A random-field ferromagnet on the diamond lattice, repeating every 16 sites

The infinite diamond lattice has sites (0,0,0), (1,1,1), repeated with periods (2,2,0), (2,0,2) and (0,2,2), with metric R² = x² + y² + z². Spins σ = ±1 have H = −Σ J σσ′ − Σ η σ, with bonds on the pairs at R² = 3. The couplings have periods (4,4,0), (4,0,4) and (0,4,4). A cell's sites are a (0,0,0), b (2,2,0), c (1,1,1), d (3,3,1), e (2,0,2), f (0,2,2), g (4,2,2), h (2,4,2), i (3,1,3), j (1,3,3), k (5,3,3), l (3,5,3), m (2,2,4), n (4,4,4), o (3,3,5), p (5,5,5). Two letters name a bond, which may cross into the next cell. Unless listed, J = 1 and η = 0.

Sample 1: η = −1 on k; η = 1 on c, g; η = 2 on f; η = −4 on l, m; η = 4 on d.
Sample 2: η = −1 on l, n; η = 2 on k, o; η = −3 on f; η = 3 on b; η = −4 on a, j; η = 4 on p.
Sample 3: η = −1 on b, h; η = 1 on i; η = −2 on c; η = 2 on f; η = 3 on k, p; η = −4 on e, n.
Sample 4: η = 2 on j; η = −3 on a; η = 3 on c, g, n; η = −4 on f, h; η = 4 on m.

Bound each sample's ground-state energy per cell, E₀, over all configurations of the infinite lattice.

Per cell, E = −S + 2W, where S is the sum of the strengths |J| and |η|, and W is that sum over the broken (positive) terms. A path of bonds between opposite fields, written [a…b], must break a bond or an end's field. If such paths are weighted so that those through each term add to at most its strength, their total weight is at most W. Those tried here repeat no letter and have at most 6 terms.

Sample 1 has S = 49. Its shortest candidates have 3 terms ([fl], [gk]), and the best weights give W ≥ 2. Breaking fl, gk in every cell would pay for these, but gives [cek] no break. Allowing up to 4, 5 terms (14, 44 candidates) gives 7, 8.
The certificate puts weight 1 on [fl], [cbl], [dhl], [dbk], [fom], [gim], [dgpm], [dajm]. So E₀ ≥ −49 + 2·8 = −33.
Setting σ = +1 only on d breaks ad, bd, dg, dh, c, f, g (a single letter is a field), so W = 8 and E₀ = −33. The shortest paths proved 25% of W. A ground state can break terms with spare strength only at zero density, and here these are ac, ai, ce, cf, ei, ek, eo, fj, gk, hj, hp, kn, ln, no, np, l.

Sample 2 has S = 56. Its shortest candidates have 3 terms ([bl], [fo], [kn], [no], [np]), and the best weights give W ≥ 3. Breaking bl, fo, n in every cell would pay for these, but gives [acb] no break. Allowing up to 4, 5 terms (21, 72 candidates) gives 8, 10.
The certificate puts weight 1 on [bl], [fo], [np], [acb], [adb], [jmp], [jhp], [aigk], [fcek], [flno]. So E₀ ≥ −56 + 2·10 = −36.
Setting σ = −1 only on a, f, j breaks ac, ad, ai, cf, fl, fo, hj, jm, l, n, so W = 10 and E₀ = −36. The shortest paths proved 30% of W. Strength is spare on aj, bk, dg, dh, ei, eo, fj, gp, hl, im, kn, mo, a, j, p.

Sample 3 has S = 53. Its shortest candidates have 3 terms ([bk], [cf], [ei], [ek], [hp], [kn], [np]), and the best weights give W ≥ 7. Breaking bk, cf, ei, ek, hp, kn, np in every cell would pay for these, but gives [blf] no break. Allowing up to 4, 5 terms (19, 76 candidates) gives 8, 9.
The certificate puts weight 1 on [bk], [cf], [ei], [ek], [hp], [kn], [np], [fln], [nomp]. So E₀ ≥ −53 + 2·9 = −35.
Setting σ = −1 on the whole cell breaks f, i, k, p, so W = 9 and E₀ = −35. The shortest paths proved 78% of W. Strength is spare on ac, ad, ai, aj, bc, bd, bl, ce, dg, dh, eo, fj, fo, gi, gk, gp, hj, hl, im, jm, c, e.

Sample 4 has S = 58. Its shortest candidates have 3 terms ([ac], [aj], [cf], [fj], [hj]), and the best weights give W ≥ 4. Breaking ac, cf, j in every cell would pay for these, but gives [ajm] no break. Allowing up to 4, 5 terms (19, 40 candidates) gives 10, 11.
The certificate puts weight 1 on [aj], [ac], [cf], [hj], [aig], [fjm], [fon], [gph], [gdh], [hln], [cblf]. So E₀ ≥ −58 + 2·11 = −36.
Setting σ = +1 on the whole cell breaks a, f, h, so W = 11 and E₀ = −36. The shortest paths proved 36% of W. Strength is spare on ad, bd, bk, ce, ei, ek, eo, gk, im, kn, mo, mp, np, m, n.

All this took 0.1 s, with the cell's paths already listed.